Bound states of a waveguide link with two leads

· · · · · A →
· · B · C D ·
← E F G H I J
· K L · M N ·
· O · · · · ·

The lettered columns are 2, 2, 3, 2, 2 and 2 wide, and the rows, from the top, 2, 2, 2, 2 and 3 high. Each arrow continues its row or column to infinity. With hard walls, bound the eigenvalues λₙ of −∇² below the continuum.

Bounds are rounded outwards (lower ones down, upper ones up). Gaps and binding energies come from the printed numbers.

The leads are 2 wide, so the continuum's edge is π²/4 = 2.467401. Cutting off the leads and separating these pieces, with Neumann conditions on all sides that aren't entirely wall, can only lower any level that lies below the edge:

piece | size | hard on | levels/π²
A | 2×2 | left, top | (1/4)² + (1/4)² = 1/8; too high: (1/4)² + (3/4)² = 5/8
B | 2×2 | left, right, top | too high: (1/2)² + (1/4)² = 5/16
CD, KL | 4×2 | left, right | (1/4)² + 0 = 1/16; too high: (1/2)² + 0 = 1/4
EF, HI | 4×2 | no side | 0 + 0 = 0; (1/4)² + 0 = 1/16; too high: 0 + (1/2)² = 1/4
G | 3×2 | bottom, top | too high: 0 + (1/2)² = 1/4
J | 2×2 | right, bottom, top | too high: (1/4)² + (1/2)² = 5/16
MN | 4×2 | left, right, bottom | (1/4)² + (1/4)² = 1/8; too high: (1/2)² + (1/4)² = 5/16
O | 2×3 | left, right, bottom | too high: (1/2)² + (1/6)² = 5/18

With eight values below 1/4, at most eight levels lie there. Hard walls around CDHIMN (4×6, with 13/144 and 25/144) and EFKL (4×4, with 1/8) prove at least three.

Cut each lead off. A hard wall at the cut raises the levels. A Robin wall with the coefficient κ = √(t − ε), where t is that lead's threshold, can only lower any level that lies below the energy ε. With ε at the edge, finite elements (Lehmann–Goerisch from below, Ritz from above) bracket the count:

lead kept, in widths | Robin levels ≥ | hard levels ≤ | count | time
0 | 0.7459, 0.9592, 1.572, 1.958, 2.017, 2.145, 2.338, 2.767 | 0.7478, 1.047, 1.615, 2.005, 2.064, 2.595 | 5 to 7 | 0.6 s
1/2 | 0.7469, 1.004, 1.596, 1.986, 2.040, 2.259, 2.383, 2.741 | 0.7471, 1.012, 1.602, 1.995, 2.050, 2.434, 2.579 | 6 to 7 | 0.6 s
3/2 | 0.7469, 1.007, 1.599, 1.990, 2.044, 2.305, 2.406, 2.660 | 0.7471, 1.008, 1.600, 1.992, 2.046, 2.338, 2.461, 2.768 | 7 | 0.9 s

Putting ε at each level gives the lower bounds below, and trial tails that decay at the rate κ give the upper ones. Binding is the edge minus the upper bound.

n | κ | lower | upper | binding/edge | gap/binding
1 | 1.311 | 0.746983 | 0.746992 | 69.7% | 0.00052%
2 | 1.207 | 1.00787 | 1.00789 | 59.2% | 0.0014%
3 | 0.9315 | 1.59935 | 1.59938 | 35.2% | 0.0035%
4 | 0.6901 | 1.99092 | 1.99099 | 19.3% | 0.015%
5 | 0.6497 | 2.04508 | 2.04516 | 17.1% | 0.019%
6 | 0.385 | 2.31906 | 2.31911 | 6.01% | 0.034%
7 | 0.2082 | 2.42392 | 2.42400 | 1.76% | 0.18%

So exactly seven levels lie below the edge. The maps give the trial probabilities in percent (uncertified), with the sign of ψ, or ± where both signs matter.

n = 1, with under 1% in the leads:
 ·  ·  ·  · <1  ·
 · <1  ·  9 11  ·
<1 <1  1 31 31  1
<1 <1  ·  8  8  ·
<1  ·  ·  ·  ·  ·

n = 2, with 1% in the leads:
  ·   ·   ·   ·  <1   ·
  ·  +1   ·  <1  <1   ·
+24 +32  +1  <1  <1  <1
+21 +19   ·  <1  <1   ·
 +1   ·   ·   ·   ·   ·

n = 3, with under 1% in the leads:
  ·   ·   ·   ·  +4   ·
  ·  <1   · +17 +28   ·
 <1  <1  <1  ±9  ±9  <1
 <1  <1   · −17 −16   ·
 <1   ·   ·   ·   ·   ·

n = 4, with 1% in the leads:
  ·   ·   ·   ·  −1   ·
  ·  +4   ·  +3  −2   ·
 −3 +20 +14 +16 −13  −3
−12  ±2   ·  +1  −3   ·
 −2   ·   ·   ·   ·   ·

n = 5, with 1% in the leads:
  ·   ·   ·   ·  +1   ·
  ·  +4   ·  −4  +2   ·
 ±3 +21  ±6 −18 +15  +3
−13  ±2   ·  −2  +3   ·
 −2   ·   ·   ·   ·   ·

n = 6, with 26% in the leads:
  ·   ·   ·   · +38   ·
  ·  <1   ·  ±1 +11   ·
 <1  <1  <1  ±2  −8  −2
 <1  <1   ·  +8  +4   ·
 <1   ·   ·   ·   ·   ·

n = 7, with 42% in the leads:
  ·   ·   ·   ·  <1   ·
  ·  <1   ·  <1  <1   ·
+29  ±2  −1  <1  <1  <1
±10 −11   ·  <1  <1   ·
 −5   ·   ·   ·   ·   ·